Weighted clusters for the spin-1/2 Heisenberg model in a field on the frustrated bilayer kagome lattice, J = (1, 1, 0.5), h = 2.5

Spins 1/2 sit on the infinite frustrated bilayer kagome lattice. Its 2D cell has six sites (A1 to A6), and A3(−1,1) is A3 shifted by (−1,1) cells. Each cell's 27 bonds form three symmetry classes:
class 1, J₁ = 1: A1–A3, A1–A3(−1,1), A1–A5, A1–A5(0,1), A2–A4, A2–A4(1,−1), A2–A6, A2–A6(1,0), A3–A5, A3–A5(1,0), A4–A6, A4–A6(0,1) (in a layer, making separate nets)
class 2, J₂ = 1: A1–A4, A2–A3, A5–A6 (rungs, making dimers)
class 3, J₃ = 0.5: A1–A2, A1–A2(−1,1), A1–A6, A1–A6(0,1), A2–A5, A2–A5(1,0), A3–A4, A3–A4(1,−1), A3–A6, A3–A6(1,0), A4–A5, A4–A5(0,1) (diagonals between the layers, making a connected net)
H = Σ J Sᵢ·Sⱼ − h Σ Sᶻᵢ counts each bond once, with h = 2.5 and ħ = 1. Bound the ground-state energy per site, e.

Bounds are rounded outwards (lower ones down, upper ones up), and a tiny safety margin can shift even round values. Gaps and percentages come from the printed numbers.

Let c₁, c₂, c₃ be the means of ⟨S·S⟩ over each class and m that of ⟨Sᶻ⟩ over the sites. Then e = 2c₁ + 0.5 c₂ + c₃ − 2.5 m. Let each bond take the field (5/14)|J| from each end. One bond splits by its total Sᶻ, with levels −0.75, 0.25, −3/28, 17/28 in classes 1 and 2; −0.375, 0.125, −3/56, 17/56 in class 3. Term by term, e ≥ −(5/2) × 0.75 − 2 × 0.375 = −2.6250.

Any state bounds e from above. These repeat a unit along the given cell vectors, perhaps with commuting or disjoint gates on top, so that interval arithmetic can evaluate them on the infinite lattice.
optimized unit | repeated by | e ≤
six unentangled spins | (1,0) (0,1) | −0.5972
six spins with 27 commuting gates exp(−iθSᶻSᶻ), one a bond, in local axes | (1,0) (0,1) | −0.7005
one 16-site and one 8-site cluster | (2,−4) (1,0) | −0.7049
one 16-site and one 8-site cluster joined by two 4-site and four 3-site gates | (2,−2) (1,1) | −0.7248

For Anderson's cluster bound, spread one cell's total couplings, 12 for c₁, 3 for c₂, 6 for c₃ and −15 for m, over the matching terms in a cluster, to make an operator W. Averaged over its symmetry copies, ⟨W⟩ = 6e in the ground state, so e ≥ λ/6 for its lowest eigenvalue λ. The weights can be tuned, and other terms added with weights that cancel over equivalent places, since neither changes that average. These are six of 50 clusters tried with tuned weights, each the best trade-off of bound and simplicity in its size range, except V, picked as a weaker contrast:
I, a 5-site simplex: A1, A2, A4, A5, A6
II, a triangle with four of its eleven neighbours: A1, A2, A4, A6, A3, A6(0,1), A2(−1,1)
III, a triangle with six of its eleven neighbours: A1, A2, A4, A6, A3, A5, A6(0,1), A2(−1,1), A6(1,0)
IV, a class-1 triangle with nine of its 15 neighbours: A1, A3, A5, A2, A4, A6, A1(0,−1), A3(−1,0), A5(1,0), A5(0,1), A1(1,−1), A3(−1,1)
V, a tetrahedron with eight of its ten neighbours: A1, A2, A3, A4, A5(1,0), A5(0,1), A6(1,0), A6(0,1), A1(1,−1), A2(−1,1), A3(−1,1), A4(1,−1)
VI, a 5-site simplex with nine of its 13 neighbours: A1, A2, A4, A5, A6, A3, A2(−1,0), A2(−1,1), A4(0,−1), A6(0,1), A3(−1,0), A3(−1,1), A6(1,0), A4(1,−1)

The table has certified lower bounds on e, with the number of free weights in brackets. The gap is from a row's best bound to the best trial state's energy, relative to that energy's magnitude, 0.7248.
cluster | sites | bonds by class | equal weights | tuned weights | added pair terms | added three-site terms | gap | seconds
I | 5 | 4+2+4 | −1.0001 | −0.8865 (5) | −0.8861 (11) | −0.8751 (24) | 21% | 0.2
II | 7 | 7+2+6 | −1.0596 | −0.8486 (18) | −0.8476 (46) | −0.8321 (133) | 15% | 0.9
III | 9 | 10+3+9 | −0.9736 | −0.8209 (27) | −0.8157 (81) | not run | 13% | 2
IV | 12 | 15+3+12 | −0.9589 | −0.7900 (6) | −0.7874 (14) | −0.7824 (53) | 7.9% | 18
V | 12 | 14+6+14 | −0.8949 | −0.8540 (10) | −0.8468 (26) | −0.8147 (81) | 12% | 14
VI | 14 | 17+5+16 | −0.9173 | −0.7878 (25) | −0.7829 (97) | not run | 8.0% | 66
On IV, tuned weights close 72% of the gap from −0.9589, added pair terms 1.1% and added three-site terms 2.1%.

Number the sites of IV from 1 to 12. Each row's terms share its weight evenly.
for | terms | equal weight | mean in a ground state of that W | tuned weight
c₁ | 1–2, 1–3, 2–3 | 2.4 | −0.157 | 6.05
c₁ | 1–10, 1–12, 2–9, 2–11, 3–7, 3–8 | 4.8 | −0.158 | 3.85
c₁ | 4–5, 4–6, 5–6 | 2.4 | −0.172 | 1.28
c₁ | 7–8, 9–11, 10–12 | 2.4 | 0.250 | 0.82
c₂ | 1–5, 2–4, 3–6 | 3 | −0.569 | 3
c₃ | 1–4, 1–6, 2–5, 2–6, 3–4, 3–5 | 3 | 0.111 | 5.34
c₃ | 4–9, 4–11, 5–10, 5–12, 6–7, 6–8 | 3 | 0.107 | 0.66
m | 1, 2, 3 | −3.75 | −0.077 | −9.46
m | 4, 5, 6 | −3.75 | 0.122 | −3.13
m | 7, 8, 9, 10, 11, 12 | −7.5 | 0.477 | −2.41
Equal weights let m be −0.077 on site 1 but 0.477 on the equivalent site 7. Tuning gives these two terms the weights −3.2 and −0.40, and both means become 0.201 in a mixture of the tuned W's lowest states. For total Sᶻ = 0, 1, 2, 3, 4, W's lowest levels are −4.5403, −4.5982, −4.7400, −4.7397, −4.6639, and no other sector goes below the least of them. With these rounded weights, interval Cholesky factorization proves W ≥ −4.7401, so e ≥ −0.7901. The table's −0.7900 comes from a separate certificate, with the weights tuned to seven decimals.

That optimum still tells apart operators that the lattice makes equivalent. Added terms equalize the set below, the best of up to four tried, using three of the eight further free weights.
added terms | mean beforehand | weight
Sᶻ₁Sᶻ₂, Sᶻ₁Sᶻ₃, Sᶻ₂Sᶻ₃ | −0.029 | 4.38
Sᶻ₁Sᶻ₁₀, Sᶻ₁Sᶻ₁₂, Sᶻ₂Sᶻ₉, Sᶻ₃Sᶻ₇, Sᶻ₃Sᶻ₈, Sᶻ₂Sᶻ₁₁ | −0.030 | −2.6
Sᶻ₄Sᶻ₅, Sᶻ₄Sᶻ₆, Sᶻ₅Sᶻ₆ | −0.032 | −0.71
Sᶻ₇Sᶻ₈, Sᶻ₉Sᶻ₁₁, Sᶻ₁₀Sᶻ₁₂ | −0.046 | −1.07
The ten earlier weights are now 4.41, 4.8, 1.72, 1.07, 3, 5.49, 0.51, −10.47, −3.17, −1.36. With this rounding, W ≥ −4.7249, so e ≥ −0.7875, a gain of 0.0026. The table's −0.7874 comes from a separate certificate, with all 14 free weights tuned to seven decimals.

The best lower bound is the table's entry for IV with added three-site terms, whose certificate isn't printed. So −0.7824 ≤ e ≤ −0.7248, which is 0.1276 to 0.1852 below the unentangled state's −0.5972.
uncertified mean | optimum of cluster IV | best trial state | difference × coefficient in e
c₁ | −0.1468 | −0.1274 | 0.0388
c₂ | 0.1221 | −0.0342 | −0.0782
c₃ | −0.0240 | 0.0609 | 0.0849
m | 0.2103 | 0.2055 | 0.0120
The last column adds up to 0.0575, which differs from cluster IV's gap of 0.0576 owing to rounding.

Retuning cluster IV, without added terms, at other values of h gives these bounds, beside its uncertified means:
h | e ≥ | c₁ | c₂ | c₃ | m
1 | −0.5651 | −0.21 | −0.16 | −0.01 | 0.06
1.5 | −0.6177 | −0.19 | −0.01 | −0.02 | 0.14
2 | −0.6989 | −0.18 | 0.08 | −0.03 | 0.17
3 | −0.8990 | −0.12 | 0.10 | 0.01 | 0.24
3.5 | −1.0300 | −0.08 | 0.08 | 0.06 | 0.28
4.5 | −1.3751 | 0.09 | 0.14 | 0.14 | 0.39
Used as a trial state at another h, the original ground state has energy e + (−m)(h − 2.5), which can't be below that row's bound. Since e ≤ −0.7248, h = 3.5 gives m ≤ (−1.0300 + 0.7248)/(−1) ≤ 0.306 and h = 1.5 gives m ≥ (−0.6177 + 0.7248)/1 ≥ 0.107.